Pair creation of bosons on a star with three arms

The a are boson annihilation operators. Enclose the lowest eigenvalue E₀ of
  (a) H = 5a₁†a₁ + 5a₂†a₂ + 6a₃†a₃ + 6a₄†a₄ + (2a₁a₂ + a₁a₃ + 2a₁a₄ + h.c.)
  (b) H = 4a₁†a₁ + 4a₂†a₂ + 4a₃†a₃ + 4a₄†a₄ + (a₁a₂ + a₁a₃ + a₁a₄ + h.c.)
  (c) H = 6a₁†a₁ + 6a₂†a₂ + 6a₃†a₃ + 6a₄†a₄ + (a₁a₂ + a₁a₃ + a₁a₄ + h.c.)
  (d) H = 7a₁†a₁ + 5a₂†a₂ + 5a₃†a₃ + 5a₄†a₄ + (a₁a₂ + a₁a₃ + a₁a₄ + h.c.)

Bounds are rounded outwards (lower ones down, upper ones up). Percentages come from the rounded numbers as printed.

(a) Write |A|² for A†A, and share each pair term between the squares of its two sites:
  |8a₁ + 2a₂† + a₃† + 2a₄†|² = 9 + 64a₁†a₁ + 4a₂†a₂ + a₃†a₃ + 4a₄†a₄ + (16a₁a₂ + 8a₁a₃ + 16a₁a₄ + 2a₃†a₂ + 4a₄†a₂ + 2a₄†a₃ + h.c.)
  |a₁† + 4a₂|² = 1 + a₁†a₁ + 16a₂†a₂ + (4a₁a₂ + h.c.)
  |a₁† + 10a₃|² = 1 + a₁†a₁ + 100a₃†a₃ + (10a₁a₃ + h.c.)
  |a₁† + 5a₄|² = 1 + a₁†a₁ + 25a₄†a₄ + (5a₁a₄ + h.c.)
Subtracting these from H with weights 1/16, 1/4, 1/20, 1/5 leaves R, where
  16R = −17 + 8a₁†a₁ + 12a₂†a₂ + 15a₃†a₃ + 12a₄†a₄ − (2a₃†a₂ + 4a₄†a₂ + 2a₄†a₃ + h.c.).
Its quadratic part is diagonally dominant, hence nonnegative, so E₀ ≥ −17/16 = −1.0625.

For an upper bound, take (11 − 2a₁†a₂† − a₁†a₃† − 2a₁†a₄†)|0⟩. With amplitudes v₀ and vᵢⱼ, pair couplings g and frequencies ω, the energy is 2v₀Σ gᵢⱼvᵢⱼ + Σ (ωᵢ + ωⱼ)vᵢⱼ² over the squared norm. So ⟨H⟩ = [22·(−9) + 10·4 + 11 + 11·4]/130 = −103/130 ≤ −0.7923.

Hence −1.0625 ≤ E₀ ≤ −0.7923, a gap of 34% of the trial energy's depth below the vacuum (at 0). Numerically (uncertified) E₀ ≈ −0.9384, so the upper bound has 54% of the slack.

(b) Take
  |6a₁ + a₂† + a₃† + a₄†|² = 3 + 36a₁†a₁ + a₂†a₂ + a₃†a₃ + a₄†a₄ + (6a₁a₂ + 6a₁a₃ + 6a₁a₄ + a₃†a₂ + a₄†a₂ + a₄†a₃ + h.c.)
  |a₁† + 6a₂|² = 1 + a₁†a₁ + 36a₂†a₂ + (6a₁a₂ + h.c.)
  |a₁† + 6a₃|² = 1 + a₁†a₁ + 36a₃†a₃ + (6a₁a₃ + h.c.)
  |a₁† + 6a₄|² = 1 + a₁†a₁ + 36a₄†a₄ + (6a₁a₄ + h.c.)
Subtracting these from H with weights 1/12, 1/12, 1/12, 1/12 leaves R, where
  12R = −6 + 9a₁†a₁ + 11a₂†a₂ + 11a₃†a₃ + 11a₄†a₄ − (a₃†a₂ + a₄†a₂ + a₄†a₃ + h.c.).
Its quadratic part is diagonally dominant, hence nonnegative, so E₀ ≥ −1/2 = −0.5.

For an upper bound, take (8 − a₁†a₂† − a₁†a₃† − a₁†a₄†)|0⟩. So ⟨H⟩ = [16·(−3) + 8 + 8 + 8]/67 = −24/67 ≤ −0.3582.

Hence −0.5 ≤ E₀ ≤ −0.3582, a gap of 40% of the trial energy's depth below the vacuum (at 0). Numerically E₀ ≈ −0.3944, so the lower bound has 74% of the slack.

(c) Take
  |10a₁ + a₂† + a₃† + a₄†|² = 3 + 100a₁†a₁ + a₂†a₂ + a₃†a₃ + a₄†a₄ + (10a₁a₂ + 10a₁a₃ + 10a₁a₄ + a₃†a₂ + a₄†a₂ + a₄†a₃ + h.c.)
  |a₁† + 10a₂|² = 1 + a₁†a₁ + 100a₂†a₂ + (10a₁a₂ + h.c.)
  |a₁† + 10a₃|² = 1 + a₁†a₁ + 100a₃†a₃ + (10a₁a₃ + h.c.)
  |a₁† + 10a₄|² = 1 + a₁†a₁ + 100a₄†a₄ + (10a₁a₄ + h.c.)
Subtracting these from H with weights 1/20, 1/20, 1/20, 1/20 leaves R, where
  20R = −6 + 17a₁†a₁ + 19a₂†a₂ + 19a₃†a₃ + 19a₄†a₄ − (a₃†a₂ + a₄†a₂ + a₄†a₃ + h.c.).
Its quadratic part is diagonally dominant, hence nonnegative, so E₀ ≥ −3/10 = −0.3.

For an upper bound, take (11 − a₁†a₂† − a₁†a₃† − a₁†a₄†)|0⟩. So ⟨H⟩ = [22·(−3) + 12 + 12 + 12]/124 = −15/62 ≤ −0.2419.

Hence −0.3 ≤ E₀ ≤ −0.2419, a gap of 24% of the trial energy's depth below the vacuum (at 0). Numerically E₀ ≈ −0.2554, so the lower bound has 77% of the slack.

(d) Take
  |12a₁ + a₂† + a₃† + a₄†|² = 3 + 144a₁†a₁ + a₂†a₂ + a₃†a₃ + a₄†a₄ + (12a₁a₂ + 12a₁a₃ + 12a₁a₄ + a₃†a₂ + a₄†a₂ + a₄†a₃ + h.c.)
  |a₁† + 8a₂|² = 1 + a₁†a₁ + 64a₂†a₂ + (8a₁a₂ + h.c.)
  |a₁† + 8a₃|² = 1 + a₁†a₁ + 64a₃†a₃ + (8a₁a₃ + h.c.)
  |a₁† + 8a₄|² = 1 + a₁†a₁ + 64a₄†a₄ + (8a₁a₄ + h.c.)
Subtracting these from H with weights 1/24, 1/16, 1/16, 1/16 leaves R, where
  48R = −15 + 39a₁†a₁ + 46a₂†a₂ + 46a₃†a₃ + 46a₄†a₄ − (2a₃†a₂ + 2a₄†a₂ + 2a₄†a₃ + h.c.).
Its quadratic part is diagonally dominant, hence nonnegative, so E₀ ≥ −5/16 = −0.3125.

For an upper bound, take (11 − a₁†a₂† − a₁†a₃† − a₁†a₄†)|0⟩. So ⟨H⟩ = [22·(−3) + 12 + 12 + 12]/124 = −15/62 ≤ −0.2419.

Hence −0.3125 ≤ E₀ ≤ −0.2419, a gap of 29% of the trial energy's depth below the vacuum (at 0). Numerically E₀ ≈ −0.2554, so the lower bound has 81% of the slack.